Three-index conditions on a few orbitals: maleic anhydride (C₄H₂O₃), (10e, 10o)

The model geometry is planar C2v, with these bond lengths in Å: C1–O1, C4–O2 1.19; C1–C2, C3–C4 1.49; C1–O3, C4–O3 1.37; C2–C3 1.33; C2–H1, C3–H2 1.07. Angles: O3–C1–C2 107°, O1–C1–C2 130°, H1–C2–C1 122°. H is the Coulomb Hamiltonian of 10 electrons in the 10 natural orbitals of a ¹A₁ CASSCF/6-31G solution, with 20 inner orbitals (11 a₁, 1 b₁, 8 b₂) kept full. This finite model is defined by its integrals in double precision, and its lower bounds say nothing about the continuum.

Orbitals (C2v labels; main atomic weights):
1 (a₁): σ(C1–C2, C3–C4); C2/C3 2p 48%, C1/C4 2p 28%
2 (b₂): σ(C1–C2, C3–C4); C 2p 66%, C1/C4 2s 19%
3 (b₁): π(C–O, C–C); C2/C3 2p 45%, O1/O2 2p 27%
4 (a₂): π(C1–O1, C4–O2); O1/O2 2p 56%, C1/C4 2p 42%
5 (b₁): π(C2–C3); C2/C3 2p 50%, O1/O2 2p 45%
6 (a₂): mixed π; C2/C3 2p 42%, O1/O2 2p 31%
7 (b₁): π*(C–O); C1/C4 2p 56%, O1/O2 2p 28%
8 (a₂): π*(C–C); C2/C3 2p 56%, C1/C4 2p 31%
9 (a₁): σ*(C1–C2, C3–C4); C2/C3 2p 28%, C1/C4 2s 26%, C1/C4 2p 23%
10 (b₂): σ*(C1–C2, C3–C4); C2/C3 2p 38%, C1/C4 2s 23%, C1/C4 2p 20%

The determinant Φ with occupations |2222200000⟩ lies at −377.0228 hartree. E is H's lowest singlet eigenvalue, in millihartree (mEh) from there, and −E will be called the correlation energy. On which orbitals must T1 and T2′ be imposed to mend the DQG lower bound?

Energy bounds are rounded outwards (lower ones down, upper ones up). The gaps and percentages that follow come from the printed numbers.

⟨H⟩ is linear in the one- and two-electron density matrices (the moments), so its minimum under conditions that every state obeys is a lower bound, here certified in interval arithmetic. The minimizing moments are called the optimum. With annihilators a, occupations n = a†a and their total N, ⟨B†B⟩ ≥ 0 for any linear combination B of monomials aa (D), a†a† (Q) or a†a (G). For aaa (T1) or a†aa (T2), the three-electron terms cancel in ⟨B†B + BB†⟩ ≥ 0. T2′ is ⟨B†B + CC†⟩ ≥ 0, where C is of type a†aa and B adds single annihilators to it. The moments are spin-invariant, and obey the sum rules ⟨X(N − 10)⟩ = ⟨XS_z⟩ = 0 for X = 1 or a†a.

Full CI (4,936 ¹A₁ functions) gives a state Ψ with the leading weights |2222200000⟩ 0.857, |2222020000⟩ 0.024, |2212110100⟩ 0.022, |2221111000⟩ 0.018, |2211211000⟩ 0.0084, |1122200011⟩ 0.0061 and occupations 1.980, 1.980, 1.932, 1.926, 1.880, 0.135, 0.067, 0.060, 0.020, 0.019. Ψ proves E ≤ −147.903 and is numerically exact, so a lower bound's gap to that is its own slack. DQG gives E ≥ −166.98 in 0.3 s, a gap of 19.077 mEh, or 13% of the correlation energy.

Restricted to k orbitals, T1 and T2′ are matrices with one row for each operator, or k(2k² − k + 1) spin-adapted rows. The DQG optimum, with (uncertified) occupations 1.974, 1.973, 1.930, 1.923, 1.857, 0.157, 0.069, 0.065, 0.028, 0.024, violates them by over 10⁻⁵ on 4 of the 45 pairs, 40 of the 120 triples and 146 of the 210 quadruples of orbitals. An eigenvalue is the least value of a condition's mean square over B with coefficients of norm 1. Each line below adds the conditions on one of the most violated sets to DQG, or on all sets of a size at once, as separate matrices.
orbitals | rows | lowest eigenvalue | E ≥ | DQG gap closed
{1,2} | 14 | −0.0028 | −166.96 | 0.1%
{2,7} | 14 | −0.0013 | −166.98 | 0%
{6,7,8} | 48 | −0.0067 | −166.82 | 0.8%
{3,4,5} | 48 | −0.0052 | −166.96 | 0.1%
{3,5,10} | 48 | −0.0041 | −166.95 | 0.2%
{4,6,7,8} | 116 | −0.0072 | −166.79 | 1.0%
{5,6,7,8} | 116 | −0.0071 | −166.68 | 1.6%
{3,6,7,8} | 116 | −0.0070 | −166.77 | 1.1%
{6,7,8,10} | 116 | −0.0069 | −166.81 | 0.9%
all pairs | 630 | – | −166.96 | 0.1%
all triples | 5760 | – | −166.73 | 1.3%

Now grow the best of those quadruples, 5 [π(C2–C3)], 6 [mixed π], 7 [π*(C–O)] and 8 [π*(C–C)], by adding each time the orbital that exposes the lowest eigenvalue. The DQG optimum violates T2′ on the set. Take B₁ = a†₇↓a₈↑a₆↑ and B₂ = a†₈↓a₇↑a₆↑ (braces are anticommutators).
rounded mean of | Ψ | DQG
{B₁†, B₁} = n₆↑(1−n₇↓)n₈↑ + (1−n₆↑)n₇↓(1−n₈↑) = n₇↓ − n₆↑n₇↓ + n₆↑n₈↑ − n₇↓n₈↑ | 0.014 | 0.007
{B₂†, B₂} = n₆↑n₇↑(1−n₈↓) + (1−n₆↑)(1−n₇↑)n₈↓ | 0.011 | −0.001
{B₁†, B₂} = −[n₆↑ + (1−n₆↑)]a†₈↑a†₈↓a₇↓a₇↑ = −a†₈↑a†₈↓a₇↓a₇↑ | −0.005 | −0.007
The last column's −0.001 for B₂ is already impossible, and the cross term makes it worse. For B = B₁ + B₂, ⟨B†B + BB†⟩ = 0.007 − 0.001 − 2×0.007 = −0.008, against 0.015 in Ψ. With 116 rows on {5,6,7,8} (0.3 s), E ≥ −166.68: 1.6% of the DQG gap is closed.

Adding orbital 1, 2, 3, 4, 9 or 10 would expose an eigenvalue of −0.0024, −0.0030, −0.0048, −0.0043, −0.0012 or −0.0022, so 3 [π(C–O, C–C)] is next. The previous optimum violates T1 on the enlarged set. Take B₁ = a₆↑a₅↑a₃↑ and B₂ = a₈↑a₅↑a₃↑.
rounded mean of | Ψ | optimum
{B₁†, B₁} = n₃↑n₅↑n₆↑ + (1−n₃↑)(1−n₅↑)(1−n₆↑) = 1 − n₃↑ − n₅↑ − n₆↑ + n₃↑n₅↑ + n₃↑n₆↑ + n₅↑n₆↑ | 0.01581 | 0.01398
{B₂†, B₂} = n₃↑n₅↑n₈↑ + (1−n₃↑)(1−n₅↑)(1−n₈↑) | 0.00656 | 0.00536
{B₁†, B₂} = [n₃↑n₅↑ − (1−n₃↑)(1−n₅↑)]a†₆↑a₈↑ = −(1 − n₃↑ − n₅↑)a†₆↑a₈↑ | −0.00842 | −0.00907
In the last column the cross term's size exceeds the Cauchy–Schwarz limit √(0.01398×0.00536) = 0.00866. For B = 2B₁ + 3B₂, ⟨B†B + BB†⟩ = 4×0.01398 + 9×0.00536 − 12×0.00907 = −0.00468, against 0.02124 in Ψ.
The previous optimum violates T2′ on the enlarged set. Take B₁ = a†₃↓a₈↑a₅↑, B₂ = a†₃↓a₈↑a₃↑, B₃ = a†₃↓a₆↑a₅↑ and B₄ = a†₃↓a₆↑a₃↑.
rounded mean of | Ψ | optimum
{B₁†, B₁} = (1−n₃↓)n₅↑n₈↑ + n₃↓(1−n₅↑)(1−n₈↑) = n₃↓ − n₃↓n₅↑ − n₃↓n₈↑ + n₅↑n₈↑ | 0.04402 | 0.05216
{B₂†, B₂} = n₃↑(1−n₃↓)n₈↑ + (1−n₃↑)n₃↓(1−n₈↑) | 0.02443 | 0.02128
{B₃†, B₃} = (1−n₃↓)n₅↑n₆↑ + n₃↓(1−n₅↑)(1−n₆↑) | 0.02187 | 0.02084
{B₄†, B₄} = n₃↑(1−n₃↓)n₆↑ + (1−n₃↑)n₃↓(1−n₆↑) | 0.02045 | 0.01595
{B₁†, B₂} = [(1−n₃↓)n₈↑ − n₃↓(1−n₈↑)]a†₅↑a₃↑ = −(n₃↓ − n₈↑)a†₅↑a₃↑ | −0.00719 | −0.01082
{B₁†, B₃} = [(1−n₃↓)n₅↑ − n₃↓(1−n₅↑)]a†₈↑a₆↑ = −(n₃↓ − n₅↑)a†₈↑a₆↑ | −0.00306 | −0.00160
{B₁†, B₄} = [(1−n₃↓) + n₃↓]a†₅↑a†₈↑a₆↑a₃↑ = a†₅↑a†₈↑a₆↑a₃↑ | −0.01745 | −0.01836
{B₂†, B₃} = [(1−n₃↓) + n₃↓]a†₃↑a†₈↑a₆↑a₅↑ = a†₃↑a†₈↑a₆↑a₅↑ | −0.01243 | −0.01085
{B₂†, B₄} = [n₃↑(1−n₃↓) − (1−n₃↑)n₃↓]a†₈↑a₆↑ = (n₃↑ − n₃↓)a†₈↑a₆↑ | −0.00063 | −0.00138
{B₃†, B₄} = [(1−n₃↓)n₆↑ − n₃↓(1−n₆↑)]a†₅↑a₃↑ = −(n₃↓ − n₆↑)a†₅↑a₃↑ | −0.00517 | −0.00734
For B = 2B₁ + 3B₂ + 3B₃ + 4B₄, the last column gives ⟨B†B + BB†⟩ = 4×0.05216 + 9×0.02128 + 9×0.02084 + 16×0.01595 − 12×0.01082 − 12×0.00160 − 16×0.01836 − 18×0.01085 − 24×0.00138 − 24×0.00734 = −0.00446, against 0.15484 in Ψ. With 230 rows on {3,5,6,7,8} (0.4 s), E ≥ −166.17: 4.2% of the DQG gap is closed.

Adding orbital 1, 2, 4, 9 or 10 would expose an eigenvalue of −0.0028, −0.0034, −0.0093, −0.0039 or −0.0026, so 4 [π(C1–O1, C4–O2)] is next. The previous optimum violates T1 on the enlarged set. Take B₁ = a₈↑a₆↑a₃↑ and B₂ = a₇↑a₆↑a₄↑.
rounded mean of | Ψ | optimum
{B₁†, B₁} = n₃↑n₆↑n₈↑ + (1−n₃↑)(1−n₆↑)(1−n₈↑) = 1 − n₃↑ − n₆↑ − n₈↑ + n₃↑n₆↑ + n₃↑n₈↑ + n₆↑n₈↑ | 0.0079 | 0.0075
{B₂†, B₂} = n₄↑n₆↑n₇↑ + (1−n₄↑)(1−n₆↑)(1−n₇↑) | 0.0065 | 0.0056
{B₁†, B₂} = [n₆↑ + (1−n₆↑)]a†₃↑a†₈↑a₇↑a₄↑ = a†₃↑a†₈↑a₇↑a₄↑ | 0.0066 | 0.0075
In the last column the cross term's size exceeds the Cauchy–Schwarz limit √(0.0075×0.0056) = 0.0065. For B = B₁ − B₂, ⟨B†B + BB†⟩ = 0.0075 + 0.0056 − 2×0.0075 = −0.0019, against 0.0012 in Ψ.
The previous optimum violates T2′ on the enlarged set. Take B₁ = a†₅↓a₅↑a₄↑, B₂ = a†₄↓a₅↑a₃↑ and B₃ = a†₃↓a₅↑a₄↑.
rounded mean of | Ψ | optimum
{B₁†, B₁} = n₄↑n₅↑(1−n₅↓) + (1−n₄↑)(1−n₅↑)n₅↓ = n₅↓ + n₄↑n₅↑ − n₄↑n₅↓ − n₅↑n₅↓ | 0.01567 | 0.01578
{B₂†, B₂} = n₃↑(1−n₄↓)n₅↑ + (1−n₃↑)n₄↓(1−n₅↑) | 0.01755 | 0.01353
{B₃†, B₃} = (1−n₃↓)n₄↑n₅↑ + n₃↓(1−n₄↑)(1−n₅↑) | 0.01290 | 0.01170
{B₁†, B₂} = −[n₅↑ + (1−n₅↑)]a†₄↑a†₄↓a₅↓a₃↑ = −a†₄↑a†₄↓a₅↓a₃↑ | 0.00796 | 0.00884
{B₁†, B₃} = −[n₄↑n₅↑ − (1−n₄↑)(1−n₅↑)]a†₃↓a₅↓ = (1 − n₄↑ − n₅↑)a†₃↓a₅↓ | 0.00405 | 0.00169
{B₂†, B₃} = −[n₅↑ + (1−n₅↑)]a†₃↑a†₃↓a₄↓a₄↑ = −a†₃↑a†₃↓a₄↓a₄↑ | −0.00846 | −0.00976
For B = B₁ − 2B₂ − 2B₃, the last column gives ⟨B†B + BB†⟩ = 0.01578 + 4×0.01353 + 4×0.01170 − 4×0.00884 − 4×0.00169 − 8×0.00976 = −0.00350, against 0.02175 in Ψ. With 402 rows on {3,4,5,6,7,8} (0.7 s), E ≥ −163.81: 17% of the DQG gap is closed.

Adding orbital 1, 2, 9 or 10 would expose an eigenvalue of −0.0055, −0.0078, −0.0058 or −0.0051, so 2 [σ(C1–C2, C3–C4)] is next. The previous optimum violates T1 on the enlarged set. Take B₁ = a₈↓a₇↑a₂↑, B₂ = a₈↑a₇↓a₂↑ and B₃ = a₈↑a₇↑a₂↓.
rounded mean of | Ψ | optimum
{B₁†, B₁} = n₂↑n₇↑n₈↓ + (1−n₂↑)(1−n₇↑)(1−n₈↓) = 1 − n₂↑ − n₇↑ − n₈↓ + n₂↑n₇↑ + n₂↑n₈↓ + n₇↑n₈↓ | 0.0143 | 0.0079
{B₂†, B₂} = n₂↑n₇↓n₈↑ + (1−n₂↑)(1−n₇↓)(1−n₈↑) | 0.0144 | 0.0078
{B₃†, B₃} = n₂↓n₇↑n₈↑ + (1−n₂↓)(1−n₇↑)(1−n₈↑) | 0.0093 | 0.0010
{B₁†, B₂} = [n₂↑ + (1−n₂↑)]a†₇↑a†₈↓a₈↑a₇↓ = a†₇↑a†₈↓a₈↑a₇↓ | −0.0048 | −0.0051
{B₁†, B₃} = [n₇↑ + (1−n₇↑)]a†₂↑a†₈↓a₈↑a₂↓ = a†₂↑a†₈↓a₈↑a₂↓ | 0.0003 | 0.0017
{B₂†, B₃} = [n₈↑ + (1−n₈↑)]a†₂↑a†₇↓a₇↑a₂↓ = a†₂↑a†₇↓a₇↑a₂↓ | 0.0002 | 0.0018
For B = B₁ + B₂ − 2B₃, the last column gives ⟨B†B + BB†⟩ = 0.0079 + 0.0078 + 4×0.0010 − 2×0.0051 − 4×0.0017 − 4×0.0018 = −0.0045, against 0.0543 in Ψ.
The previous optimum violates T2′ on the enlarged set. Take B₁ = n₂↑a₇↑, B₂ = n₂↓a₇↑ and B₃ = a†₂↓a₇↓a₂↑.
rounded mean of | Ψ | optimum
{B₁†, B₁} = n₂↑n₇↑ + n₂↑(1−n₇↑) = n₂↑ | 0.9898 | 0.9869
{B₂†, B₂} = n₂↓n₇↑ + n₂↓(1−n₇↑) | 0.9898 | 0.9869
{B₃†, B₃} = n₂↑(1−n₂↓)n₇↓ + (1−n₂↑)n₂↓(1−n₇↓) | 0.0058 | 0.0010
{B₁†, B₂} = n₂↑n₂↓n₇↑ + n₂↑n₂↓(1−n₇↑) = n₂↑n₂↓ | 0.9838 | 0.9841
{B₁†, B₃} = −a†₂↓a₇↓a₂↑a†₂↑a†₇↑a₂↑ = a†₂↓a†₇↑a₇↓a₂↑ | 0.0002 | 0.0018
{B₂†, B₃} = −a†₂↓a†₇↑a₂↓a†₂↓a₇↓a₂↑ = −a†₂↓a†₇↑a₇↓a₂↑ | −0.0002 | −0.0018
For B = B₁ − B₂ − 2B₃, the last column gives ⟨B†B + BB†⟩ = 0.9869 + 0.9869 + 4×0.0010 − 2×0.9841 − 4×0.0018 − 4×0.0018 = −0.0048, against 0.0336 in Ψ. With 644 rows on {2,3,4,5,6,7,8} (0.9 s), E ≥ −163.32: 19% of the DQG gap is closed.

Adding orbital 1, 9 or 10 would expose an eigenvalue of −0.0094, −0.0099 or −0.0080, so 9 [σ*(C1–C2, C3–C4)] is next. With 968 rows on {2,3,4,5,6,7,8,9} (1.7 s), E ≥ −161.07: 31% of the DQG gap is closed.

Adding orbital 1 or 10 would expose an eigenvalue of −0.0091 or −0.0085, so 1 [σ(C1–C2, C3–C4)] is next. With 1,386 rows on {1,2,3,4,5,6,7,8,9} (3.9 s), E ≥ −157.19: 51% of the DQG gap is closed.

Orbital 10 [σ*(C1–C2, C3–C4)] comes last. With 1,910 rows on {1,2,3,4,5,6,7,8,9,10} (8.7 s), E ≥ −148.480: 97% of the DQG gap is closed, and 0.577 mEh (0.39% of the correlation energy) is left.

Leaving one orbital out loses part of the full gain, from DQG to T1 and T2′ on all orbitals:
orbital | occupation in Ψ | E ≥ | share of the full gain lost
1 [σ(C1–C2, C3–C4)] | 1.980 | −157.89 | 51%
2 [σ(C1–C2, C3–C4)] | 1.980 | −158.63 | 55%
3 [π(C–O, C–C)] | 1.932 | −157.85 | 51%
4 [π(C1–O1, C4–O2)] | 1.926 | −156.10 | 41%
5 [π(C2–C3)] | 1.880 | −156.80 | 45%
6 [mixed π] | 0.135 | −157.25 | 47%
7 [π*(C–O)] | 0.067 | −156.84 | 45%
8 [π*(C–C)] | 0.060 | −157.95 | 51%
9 [σ*(C1–C2, C3–C4)] | 0.020 | −157.78 | 50%
10 [σ*(C1–C2, C3–C4)] | 0.019 | −157.19 | 47%

So 9 of the 10 orbitals, with 73% of the rows, bring 53% of what all 10 gain.